A band-filling lower bound for the infinite-U Hubbard model on the zigzag ladder at n = 4/5

Spin-½ electrons move on an infinite one-dimensional lattice, and the operators c are projected so that no site is doubly occupied. The bonds are of two types:
  α (first neighbours): j–(j+1), with t = 1
  β (second neighbours): j–(j+2), with t = −1
Each site has four bonds.

  H = −Σ_bonds t T_ij,

with T_ij = Σ_σ (c†_iσ c_jσ + h.c.) and n_i = n_i↑ + n_i↓. There are n = 4/5 electrons per site, and e is the ground-state energy per site. How well does Pauli's principle for the projected operators bound e?

Bounds are rounded outwards (lower ones down, upper ones up), and a tiny safety margin can shift even round values. Gaps and percentages come from the printed numbers.

All sites are equivalent, so a ground state averaged over lattice symmetries and spin rotations has ⟨n_iσ⟩ = 2/5. The projected operators obey {c_iσ, c†_jσ} = δ_ij (1 − n_i,−σ), so a level ε of the hopping matrix holds at most 3/5 of an electron of each spin. For any μ,
  e ≥ 0.8μ + 2 avg f(ε), with f = min(0, τ) and τ = (3/5)(ε − μ),
where avg is the mean over the levels.

The band is ε = −2 cos k + 2 cos 2k. Let w sum the products of t over the walks of j steps from the origin to each site. By j:
    1: −1 on (−2), (2); 1 on (−1), (1). Σw² = 4.
    2: 4 on (0); −2 on (−3), (−1), (1), (3); 1 on (−4), (−2), (2), (4). Σw² = 36.
    3: −9 on (−2), (2); 9 on (−1), (1); −6 on (0); 4 on (−3), (3); 3 on (−5), (5); −3 on (−4), (4); −1 on (−6), (6). Σw² = 430.
    4: 36 on (0); −28 on (−1), (1); −24 on (−3), (3); 22 on (−2), (2); 17 on (−4), (4); −8 on (−5), (5); 6 on (−6), (6); −4 on (−7), (7); 1 on (−8), (8). Σw² = 5796.
    5: 110 on (−1), (1); −105 on (−2), (2); −100 on (0); 75 on (−3), (3); −60 on (−4), (4); 51 on (−5), (5); −30 on (−6), (6); 15 on (−7), (7); −10 on (−8), (8); 5 on (−9), (9); −1 on (−10), (10). Σw² = 82404.
    6: 430 on (0); −390 on (−1), (1); 345 on (−2), (2); −326 on (−3), (3); 261 on (−4), (4); −180 on (−5), (5); 136 on (−6), (6); −96 on (−7), (7); 51 on (−8), (8); −26 on (−9), (9); 15 on (−10), (10); −6 on (−11), (11); 1 on (−12), (12). Σw² = 1203246.
The moment M_j = avg ε^j is (−1)^j w at the start, and M_2j = Σw². These and longer walks give M_1 = 0, M_2 = 4, M_3 = 6, M_4 = 36, M_5 = 100, M_6 = 430, M_7 = 1470 and M_8 = 5796.

A site's |t| add up to 4, so x = ε/4 lies in [−1, 1], and any polynomial p(x) ≤ f there gives a bound. It suffices that p ≤ 0 and p ≤ τ, which exact root isolation confirms. The mean of x^j is M_j/4^j, shown rounded where it is long.
  μ = 0.7: τ = 0.6ε − 0.42, p = −1.132x² + 1.596x − 0.563, and 0.56 + 2(−0.563 − 1.132 × 0.25) gives e ≥ −1.1320.
  μ = 0.4: τ = 0.6ε − 0.24, p = 0.673x⁴ − 0.193x³ − 1.622x² + 1.513x − 0.372, and 0.32 + 2(−0.372 − 1.622 × 0.25 − 0.193 × 0.09375 + 0.673 × 0.140625) gives e ≥ −1.0820.
  μ = 0.5: τ = 0.6ε − 0.3, p = −2.899x⁶ + 2.764x⁵ + 3.011x⁴ − 2.181x³ − 2.238x² + 1.86x − 0.341, and 0.4 + 2(−0.341 − 2.238 × 0.25 − 2.181 × 0.09375 + 3.011 × 0.140625 + 2.764 × 25/256 − 2.899 × 0.104980) gives e ≥ −1.0320.
For the last, with each entry rounded from its exact value:
ε | τ | f | p
−4 | −2.700 | −2.700 | −4.910
−3 | −2.100 | −2.100 | −2.294
−2 | −1.500 | −1.500 | −1.501
−1 | −0.900 | −0.900 | −0.903
0 | −0.300 | −0.300 | −0.341
1 | 0.300 | 0 | −0.036
2 | 0.900 | 0 | −0.014
3 | 1.500 | 0 | −0.032
4 | 2.100 | 0 | −0.024

Upper bounds come from trial states. Uncorrelated sites, filled at random, have energy 0. A Fermi sea with one fixed spin direction on each site (a net spin of 0.40 per site) gives e ≤ −0.6769. Matrix-product states of bond dimension 16 and 40 give e ≤ −0.6768 and −0.6769, the last with Sᶻ = 2/5 per cell. A gap is the distance from a lower bound to −0.6769, relative to the energy 0.6769 gained over the uncorrelated sites.

Higher degrees use longer walks:
highest degree allowed | μ | lower bound | gap | seconds
2 | 0.7 | −1.1320 | 67% | 0.1
4 | 0.4 | −1.0820 | 60% | <0.1
6 | 0.5 | −1.0320 | 52% | 0.1
8 | 0.37 | −1.0196 | 51% | 0.1
12 | 0.24 | −1.0059 | 49% | 0.2
16 | 0.27 | −1.0020 | 48% | 0.4
24 | 0.16 | −0.9971 | 47% | 0.4

Without the projection, the degree-24 bound on the free band is −1.4501, a gap of 114%. The table's last row closes 59% of that.

Anderson's bound instead spreads one cell of H − μN over equivalent terms of an operator h on the sites 0 1 2 3 4 5, numbered from 1, and takes its lowest level over all particle numbers. The best weights, at μ = 1.97, round to
  h = −0.53(T_12 + T_56)/2 − 0.32(T_23 + T_45)/2 − 0.15 T_34 + 0.41(T_13 + T_46)/2 + 0.59(T_24 + T_35)/2 − 0.42(n_1 + n_6)/2 − 0.75(n_2 + n_5)/2 − 0.8(n_3 + n_4)/2.
With 0, 1, 2, … electrons the lowest levels are about 0.00, −0.79, −1.58, −1.99, −2.314, −2.313, −1.97. The proved minimum gives e ≥ −2.3142 + 1.97 × 0.8 = −0.7382. A separate certificate, not shown, has less rounded coefficients, and its own minimum over all particle numbers gives −0.7376.
Below, n varies, and new upper bounds are from mean-field states.
n | no projection | degree 24 | cluster | upper bound
1/8 | −0.2818 | −0.2814 | −0.2813 | −0.2752
1/4 | −0.5537 | −0.5506 | −0.5626 | −0.5160
1/2 | −1.0374 | −0.9703 | −0.8779 | −0.7957
3/4 | −1.3961 | −1.0388 | −0.8242 | −0.7684
4/5 | −1.4501 | −0.9971 | −0.7376 | −0.6769
7/8 | −1.5187 | −0.8148 | −0.5001 | −0.4687
The cluster beats the degree-24 bound at n = 1/8, 1/2, 3/4, 4/5 and 7/8.

Result: −0.7376 ≤ e ≤ −0.6769, a gap of 9.0%. The lower bound comes from the separate certificate for the cluster.